A one-dimensional mixture of three Bose gases and one Fermi gas with contact repulsion

Spinless particles fill an infinite line, with ħ = 1, total density 1 and pair potentials λc δ(x − x′). We bound the ground-state energy per particle, E, at λ = 0.02, 0.1, 1 and 2.

Species | Density | Mass | c with A | c with B | c with C | c with D
A (boson) | 0.1 | 1 | 5 | 2 | 0 | 5
B (boson) | 0.2 | 1 | 2 | 3 | 2 | 3
C (boson) | 0.2 | 2 | 0 | 2 | 4 | 1
D (fermion) | 0.5 | 1 | 5 | 3 | 1 | –

Bounds on E and e(γ) are rounded outwards (lower ones down, upper ones up). Gaps come from the printed numbers.

A Lieb–Liniger gas of density n, inverse mass μ and coupling g has the energy density μn³e(γ)/2, with γ = g/(μn). Here e rises from γ at weak coupling to π²/3, and is enclosed from its integral equation, at the unrounded γ. The lowest state of any symmetry is bosonic, so this is a lower bound for any set of species that share μ and g. Split H into such pieces, where the μ's of those that hold a species add to at most its 1/mass, and the g's of those that hold a pair to at most its λc. The pieces' energies add to a lower bound. Like fermions never meet, so their coupling counts as ∞.

λ | Piece | n | μ | g | γ | e(γ) ≥ | Energy
0.02 | ABD | 0.8 | 0.012 | 0.04 | 4.17 | 1.618 | 0.00497
0.02 | BCD | 0.9 | 0.0073 | 0.02 | 3.04 | 1.363 | 0.00363
0.02 | AD | 0.6 | 0.0072 | 0.06 | 13.9 | 2.526 | 0.00196
0.02 | C | 0.2 | 0.4927 | 0.06 | 0.609 | 0.4309 | 0.00085
0.02 | D | 0.5 | 0.9735 | ∞ | ∞ | 3.289 | 0.20012
So E ≥ 0.2115. Unused coupling: BC 0.02.
0.1 | ABD | 0.8 | 0.058 | 0.2 | 4.31 | 1.646 | 0.0244
0.1 | BCD | 0.9 | 0.036 | 0.1 | 3.09 | 1.374 | 0.0180
0.1 | AD | 0.6 | 0.036 | 0.3 | 13.9 | 2.526 | 0.0098
0.1 | C | 0.2 | 0.464 | 0.3 | 3.23 | 1.411 | 0.0026
0.1 | D | 0.5 | 0.87 | ∞ | ∞ | 3.289 | 0.1788
So E ≥ 0.233. Unused coupling: BC 0.1.
1 | ABD | 0.8 | 0.47 | 2 | 5.32 | 1.819 | 0.2189
1 | BCD | 0.9 | 0.3 | 1 | 3.70 | 1.521 | 0.1663
1 | AD | 0.6 | 0.23 | 2.99 | 21.7 | 2.761 | 0.0686
1 | A | 0.1 | 0.3 | 0.01 | 0.333 | 0.2588 | 0.00004
1 | C | 0.2 | 0.2 | 3 | 75.0 | 3.121 | 0.0025
So E ≥ 0.456. Unused coupling: AD 0.01, BC 1.
2 | ABD | 0.8 | 0.61 | 4 | 8.20 | 2.164 | 0.3379
2 | BCD | 0.9 | 0.39 | 2 | 5.70 | 1.876 | 0.2667
2 | A | 0.1 | 0.39 | 6 | 154 | 3.205 | 0.0006
2 | C | 0.2 | 0.11 | 6 | 273 | 3.242 | 0.0014
So E ≥ 0.606. Unused coupling: AD 6, BC 2.

From above, a group of species shares one Lieb–Liniger wavefunction, with μ averaged over its particles and g over its pairs. Groups that overlap are independent, and add the mean field λc n n′ for each two of their species. Separate domains divide the line; n is then the density inside one, and its energy is weighted by its share.

λ | Group | Domain (share) | n | μ | g | γ | e(γ) ≤ | Energy
0.02 | A | 1 (1) | 0.1 | 1 | 0.1 | 1.00 | 0.6393 | 0.00032
0.02 | B | 1 (1) | 0.2 | 1 | 0.06 | 0.300 | 0.2361 | 0.00094
0.02 | C | 1 (1) | 0.2 | 0.5 | 0.08 | 0.800 | 0.5372 | 0.00107
0.02 | D | 1 (1) | 0.5 | 1 | ∞ | ∞ | 3.290 | 0.20563
Mean field adds 0.01540, so E ≤ 0.2234.
0.1 | A | 1 (1) | 0.1 | 1 | 0.5 | 5.00 | 1.769 | 0.0009
0.1 | BC | 1 (1) | 0.4 | 0.75 | 0.275 | 0.917 | 0.5977 | 0.0143
0.1 | D | 1 (1) | 0.5 | 1 | ∞ | ∞ | 3.290 | 0.2056
Mean field adds 0.0690, so E ≤ 0.290.
1 | AB | 1 (0.26) | 15/13 | 1 | 25/9 | 2.41 | 1.184 | 0.2364
1 | C | 2 (0.74) | 10/37 | 0.5 | 4 | 29.6 | 2.889 | 0.0106
1 | D | 2 (0.74) | 25/37 | 1 | ∞ | ∞ | 3.290 | 0.3755
Mean field adds 0.1351, so E ≤ 0.758.
2 | A | 1 (0.19) | 10/19 | 1 | 10 | 19.0 | 2.700 | 0.0374
2 | C | 1 (0.19) | 20/19 | 0.5 | 8 | 15.2 | 2.580 | 0.1429
2 | B | 2 (0.19) | 20/19 | 1 | 6 | 5.70 | 1.877 | 0.2080
2 | D | 3 (0.62) | 25/31 | 1 | ∞ | ∞ | 3.290 | 0.5349
So E ≤ 0.924.

Method | λ = 0.02 | λ = 0.1 | λ = 1 | λ = 2
E ≥, pieces of one species (0.03 s per λ) | 0.2079 | 0.213 | 0.223 | 0.225
E ≥, pieces of up to two species (0.08 s) | 0.2104 | 0.225 | 0.359 | 0.427
E ≥, pieces of up to three species (0.1 s) | 0.2115 | 0.233 | 0.456 | 0.606
E ≥, pieces of up to four species (0.1 s) | 0.2115 | 0.233 | 0.456 | 0.606
E ≤, all independent | 0.2234 | 0.291 | 0.994 | 1.766
E ≤, one group | 1.4805 | 1.481 | 1.481 | 1.481
E ≤, all apart | 0.3390 | 0.512 | 1.029 | 1.189
E ≤, best grouping | 0.2234 | 0.290 | 0.758 | 0.924
best gap/upper bound | 5.3% | 20% | 40% | 34%